Casimir bounds for Fe₇ as a centred octahedron

All 7 sites are Fe³⁺ (s = 5/2). H = Σ J Sᵢ·Sⱼ over 18 bonds (model values, cm⁻¹):
J = 40 on 1–7, 2–7, 3–7, 4–7, 5–7, 6–7
J = 10 on 1–2, 1–3, 1–4, 1–5, 2–3, 2–5, 2–6, 3–4, 3–6, 4–5, 4–6, 5–6
Bound E₀, the lowest of its 279,936 energies, by splitting H into solvable pieces.

Bounds are rounded outwards (lower ones down, upper ones up). Gaps come from the printed bounds.

If H is a sum of pieces, E₀ is at least the sum of their lowest eigenvalues. S(A) sums the spins on the sites A, so S(A)² = Σ s(s+1) + 2Σ Sᵢ·Sⱼ. Two such spins of sizes a and b, coupled to c (written a ⊗ b → c), have S(A)·S(B) = [c(c+1) − a(a+1) − b(b+1)]/2. Images are under the 48 symmetries generated by (1 2)(4 6), (3 5) and (2 3)(4 5).

Minimizing each bond, E₀ ≥ −12×10×(5/2)×(5/2 + 1) − 6×40×(5/2)×(5/2 + 1) = −3150. That would need S₇·S(1…6) = −6×8.75 = −52.5, below its minimum −40.

A star is a site with some of its neighbours. A linear program shares the couplings among stars:
  35 S₇·S(1…6) ≥ −35×(5/2)×(15 + 1) = −1400
  5 S₁·S(2,3,4,5,7) ≥ −5×(5/2)×(25/2 + 1) = −168.75 [6 images]
Pairs in several pieces get their full J: 2×5 = 10 on 1–2; 35 + 5 = 40 on 1–7 (and pairs equivalent by symmetry). So E₀ ≥ −1400 − 6×168.75 = −2412.5. No weights do better: ⟨Sᵢ·Sⱼ⟩ = −325/48 on 1–2, 1–3, 1–4, 1–5, 2–3, 2–5, 2–6, 3–4, 3–6, 4–5, 4–6, 5–6; −20/3 on 1–7, 2–7, 3–7, 4–7, 5–7, 6–7 obeys all such inequalities at this energy. But it makes S(1,2,3,7)² = 35 + 2×(−3×325/48 − 3×20/3) = −45.625, below its minimum 0.

Adding triangles and tetrahedra:
  20 S₇·S(1…6) ≥ −20×(5/2)×(15 + 1) = −800
  2.5 S(1,2,3,7)² ≥ 0 [8 images]
Pairs in several pieces get their full J: 2×5 = 10 on 1–2; 20 + 4×5 = 40 on 1–7 (and pairs equivalent by symmetry). Subtract the squares' s(s+1) terms, 80×8.75 = 700. So E₀ ≥ −800 − 700 = −1500. Bicliques such as S(1,6)·S(2,3,4,5,7) gain nothing.

S(A)², S(B)² and S(A)·S(B) commute, so mixed pieces are solvable too, bonded or not:
  40 S₇·S(1…6) + 5 S(1…6)² is least at 5/2 ⊗ 10 → 15/2: 40×(−27.5) + 5×110 = −550
  −10 S₁·S₆ ≥ −10×(5/2)×(5/2) = −62.5; likewise S₂·S₄ and S₃·S₅
Pairs in several pieces get their full J: 10 − 10 = 0 on 1–6 (and pairs equivalent by symmetry). Subtract the squares' s(s+1) terms, 30×8.75 = 262.5. So E₀ ≥ −550 − 3×62.5 − 262.5 = −1000.

Any state's mean energy bounds E₀ from above. A collinear state with 2, 3, 4, 5 down frustrates 1–7, 2–3, 2–5, 3–4, 4–5, 6–7 and gives −4×250 − 8×62.5 + 4×62.5 + 2×250 = −750. In a coupled state Sᵢ acts as gᵢS(A) (projection theorem), with g = 1 at first. Joining A to B adds the energy K times the product S(A)·S(B), where K = Σ J gᵢgⱼ over the bonds between them:
  Align S(1,2,4,6) to 10: g = 1/4, inner bonds 4×10×6.25 = 250.
  Align S(3,5) to 5: g = 1/2.
  S(1,2,4,6) with S(3,5), 10 ⊗ 5 → 10: product (110 − 110 − 30)/2 = −15, K = 8×10×(1/4)×(1/2) = 10, energy −150; g scales by (110 − 15)/110 = 19/22 and 3/22.
  S(1…6) with S₇, 10 ⊗ 5/2 → 15/2: product (63.75 − 110 − 8.75)/2 = −27.5, K = 4×40×(19/88) + 2×40×(3/44) = 40, energy −1100.
So E₀ ≤ 250 − 150 − 1100 = −1000, with S = 15/2.

method | certified E₀ | relative gap to −1000.0
18 bonds | ≥ −3150.0 | 215%
+ 213 stars | ≥ −2412.5 | 141%
+ 28 triangles and tetrahedra | ≥ −1500.0 | 50%
+ 156 bicliques | ≥ −1500.0 | 50%
4 pieces as above | ≥ −1000.0 | 0
SDP, ⟨O†O⟩ ≥ 0 for O linear in the spins (3 moments, <0.1 s) | ≥ −1225.1 | 23%
SDP, O quadratic (20 moments, <0.1 s) | ≥ −1001.3 | 0.13%
collinear | ≤ −750.0 | 25%
coupled | ≤ −1000.0 | 0

The bounds meet: E₀ = −1000 cm⁻¹ exactly, and the coupled state minimizes every piece of the last split at once.